22 + 2 + 1 unequal charges on the sphere S² with the logarithmic repulsion −ln r

25 classical particles lie on the unit sphere in ℝ³: 22 of kind A with charge q = 1, 2 of kind B with charge q = 2 and 1 of kind C with charge q = 3. A pair at chord distance r has the energy qq′ times −ln r. Enclose the lowest total energy E₀.

Bounds are rounded outwards (lower ones down, upper ones up). Unless stated otherwise, gaps come from the printed bounds, and shares of the gap are rounded so that they add up.

With t = x·y = 1 − r²/2, two unit charges have f(t) = −½ ln(2 − 2t). The zonal polynomials of S² are P₁ = t, P₂ = (3t² − 1)/2, P₃ = (5t³ − 3t)/2, P₄ = (35t⁴ − 30t² + 3)/8, … By the addition theorem, Σ_ij z_i z_j P_k(t_ij) ≥ 0 for any weights z.

First take z = q. Then any h = Σ c_k P_k ≤ f with c₁, c₂, … ≥ 0 gives E₀ ≥ [841c₀ − 39h(1)]/2, as Σq = 29 and Σq² = 39. That is the Delsarte–Yudin problem for M = 841/39 ≈ 21.564 equal particles. If their low multipoles vanished, a particle's partners would have Σ t^j = M⟨t^j⟩ − 1, with the uniform average ⟨t^j⟩, that is −1, 6.188, −1, 3.3128, −1, 2.0806, … The best h of degree m touches f at the nodes t of their Gauss or Radau rule, with weights w, and proves 19.5 Σ w f. The table skips some m, and uses the unrounded t and w.
m | t (w) | f(t) | lower bound
1 | −0.049 (20.56) | −0.3703 | −148.5
2 | −1 (5.1), 0.265 (15.46) | −0.6931, −0.1925 | −127.0
3 | −0.603 (10.13), 0.490 (10.44) | −0.5826, −0.01037 | −117.16
4 | −1 (2.22), −0.341 (10.29), 0.587 (8.06) | −0.6931, −0.4932, 0.09521 | −114.00
5 | −0.797 (5.41), −0.092 (8.82), 0.650 (6.34) | −0.6396, −0.3907, 0.1786 | −112.54
7 | −0.921 (2.28), −0.548 (5.67), 0.070 (7.16), 0.680 (5.45) | −0.6730, −0.5650, −0.3101, 0.2224 | −112.09

A single h touches f at the same t for all pairs, whatever their charges. Instead give pairs of the kinds a and b their own h_ab = c_ab + Σ G_k[a, b] P_k ≤ f. If the matrices G_k are positive semidefinite, each multipole term T_k = ½ Σ_ij q_i q_j G_k[a_i, a_j] P_k(t_ij) is nonnegative, and E is a constant plus Σ_pairs qq′(f − h_ab) + Σ T_k. A certificate of degree 3, checked in interval arithmetic, is
h_AA = −0.24574 + 0.6317 P₁ + 0.2376 P₂ + 0.0933 P₃
h_AB = −0.24794 + 0.6161 P₁ + 0.221 P₂ + 0.0754 P₃
h_AC = −0.25156 + 0.6005 P₁ + 0.2037 P₂ + 0.0612 P₃
h_BB = −0.25137 + 0.6012 P₁ + 0.2056 P₂ + 0.061 P₃
h_BC = −0.25592 + 0.5858 P₁ + 0.1895 P₂ + 0.0494 P₃
The lone C has no pair of its own, and G_k[C, C] = 0.5709, 0.1747, 0.0402. The G_k pass an exact positivity test, with determinants 1.1×10⁻⁹, 3.7×10⁻¹⁰, 2.4×10⁻¹¹. The constant is qq′c_ab for each pair, less ½q² Σ_k G_k[a, a] for each particle:
E₀ ≥ 231 × (−0.24574) + 88 × (−0.24794) + 66 × (−0.25156) + 4 × (−0.25137) + 12 × (−0.25592) − 11 × 0.9626 − 4 × 0.8678 − 4.5 × 0.7858 = −116.86004.

Semidefinite programs give the best certificates. The middle columns are the dual optimum's nearest shell with at least 0.05 partners, as t (partners), and are uncertified.
degree | A around A | A around B | A around C | B around B | B around C | lower bound | seconds
1 | −0.023 (21) | −0.061 (22) | −0.102 (22) | −0.1 (1) | −0.143 (2) | −148.4 | 0.09
2 | 0.3 (16.08) | 0.247 (15.5) | 0.187 (15.72) | 0.19 (1) | 0.127 (2) | −126.9 | 0.1
3 | 0.532 (10.83) | 0.463 (10.44) | 0.382 (10.94) | 0.39 (0.8) | 0.306 (1.39) | −116.85 | 0.2
5 | 0.706 (6.49) | 0.607 (5.9) | 0.475 (8) | 0.505 (1) | 0.374 (1.3) | −111.955 | 0.3
8 | 0.758 (4.53) | 0.648 (6.17) | 0.554 (7.17) | 0.512 (0.42) | 0.416 (0.17) | −111.0958 | 0.5
13 | 0.76 (4.39) | 0.648 (6.74) | 0.555 (7.33) | −0.006 (0.23) | −0.134 (1.65) | −111.0854 | 0.9
22 | 0.76 (4.37) | 0.648 (6.75) | 0.555 (7.33) | −0.002 (0.07) | −0.111 (1.54) | −111.0835 | 1.9

The best of 800 numerical descents (point group Cs) has its nearest pairs in these ranges (up to four in a row).
pairs | t (partners) | energy of all such pairs
A around A | 0.8 to 0.67 (4.27), 0.47 to 0.04 (5.91), −0.05 to −0.44 (6), −0.52 to −0.61 (0.91) | −59.02127
A around B | 0.67 to 0.58 (7), 0.21 (1), 0.12 to 0.06 (4), −0.06 (1) | −24.35898
A around C | 0.55 to 0.51 (8), 0.0009 to −0.08 (6), −0.61 to −0.64 (5), −0.89 (2) | −20.71147
B around B | −0.07 (1) | −1.52082
B around C | −0.23 (2) | −5.42120
So −111.0835 ≤ E₀ ≤ −111.0337. Relative to the correlation energy (the 33.58 saved over random positions), the gap is 3.1% with a single h of degree 7, and with matrices 111% at degree 1, 47% at 2, 17% at 3, 2.7% at 5, 0.18% at 8, 0.15% at 13 and 0.15% at 22.

From unrounded values, the last gap comes from f − h on AA pairs (36%), f − h on AB pairs (9%), T₇ (8%), T₉ (8%) and other terms, each no larger (39% in all). In the degree-22 certificate, the top eigenvectors of G₁, G₂, …, times the charges, weight a C 2.79, 2.37, 1.79, 1.08, 0.29, −0.53 times as much as an A, against the charge ratio 3.